Slicing a valley into transverse oscillators

(a) A particle in two dimensions has H = −∇² + V with V = x⁴/2 + 4x² + 16(y − x²/4)² (ħ²/2m = 1). E₀ is its lowest energy. Bound E₀ from below by solving for y at fixed x, and from above by a trial state.
(b) As in (a), with V = x⁴/2 + 4x² + 16(y − x²)².

Bounds are rounded outwards (lower ones down, upper ones up). Gaps and percentages come from the rounded numbers as printed.

(a) At fixed x the y oscillator has energy at least 4. So E₀ is at least the lowest level of a particle on the line, for which now V = x⁴/2 + 4x² + 4. Its ground state is even, so work on x > 0. For real W(x), integrating ‖ψ′ + Wψ‖² by parts gives H = A†A + U, with A = d/dx + W and U = V + W′ − W² (W(0) = 0 leaves no boundary term). As A†A ≥ 0, E₀ ≥ inf U, and a number lies under U if the difference can be written with no negative term.

With W = ax, U = x⁴/2 + (4 − a²)x² + a + 4, and inf U is largest near a = 2.06. For W = 21x/10,
  W′ = 21/10 and W² = 441x²/100
  U = x⁴/2 − 41x²/100 + 61/10
  U − 6 = x⁴/2 − 41x²/100 + 1/10 = (1/2)(x² − 41/100)² + 319/20000 ≥ 0
so E₀ ≥ 6.

With W = bx² + ax, U = (1/2 − b²)x⁴ − 2abx³ + (4 − a²)x² + 2bx + a + 4, and inf U is largest near a = 2.06 and b = 0.0813. For W = x²/16 + 33x/16,
  W′ = x/8 + 33/16 and W² = x⁴/256 + 33x³/128 + 1089x²/256
  U = 127x⁴/256 − 33x³/128 − 65x²/256 + x/8 + 97/16
  U − 2323/384 = (x − 2/3)²(127x²/256 + 155x/384 + 41/2304) + (53/1152)(x − 1/3)² ≥ 0
so E₀ ≥ 2323/384 > 6.049.

Upper bound, in the plane. Under ψ², let x and y − κx²/4 be independent Gaussians with variances α and β, and means 0. The Gaussian has ⟨H⟩ = 1/(4α) + 1/(4β) + ακ²/(16β) + 3α²/2 + 4α + 16β + 3α²(1 − κ)², and α = 7/32, β = 1/8 and κ = 9/16 give E₀ ≤ 8/7 + 2 + 567/16384 + 1939/2048 + 2 + 7203/262144 < 6.152.

So 6.049 ≤ E₀ ≤ 6.152, a gap of 1.7% of the zero-point energy. Numerically (uncertified) E₀ ≈ 6.1383. On the same scale the lower bounds 6.000 and 6.049 miss it by 2.3% and 1.5%, and the upper by 0.22%. The problem on the line has its level near 6.0854, so slicing causes 59% of the best lower bound's miss.

(b) At fixed x the y oscillator has energy at least 4. So E₀ is at least the lowest level of a particle on the line, for which now V = x⁴/2 + 4x² + 4.

With W = ax, U = x⁴/2 + (4 − a²)x² + a + 4, and inf U is largest near a = 2.06. For W = 2x,
  W′ = 2 and W² = 4x²
  U = x⁴/2 + 6
  U − 6 = x⁴/2 ≥ 0
so E₀ ≥ 6.

Upper bound, in the plane. Under ψ², let x and y − κx² be independent Gaussians with variances α and β, and means 0. The Gaussian has ⟨H⟩ = 1/(4α) + 1/(4β) + ακ²/β + 3α²/2 + 4α + 16β + 48α²(1 − κ)², and α = 1/6, β = 1/8 and κ = 1/2 give E₀ ≤ 3/2 + 2 + 1/3 + 17/24 + 2 + 1/3 = 55/8 < 6.88.

So 6.00 ≤ E₀ ≤ 6.88, a gap of 13% of the zero-point energy. Numerically (uncertified) E₀ ≈ 6.710. On the same scale the lower bound misses it by 11%, and the upper by 2.5%. The problem on the line has its level near 6.085, so slicing causes 88% of the best lower bound's miss.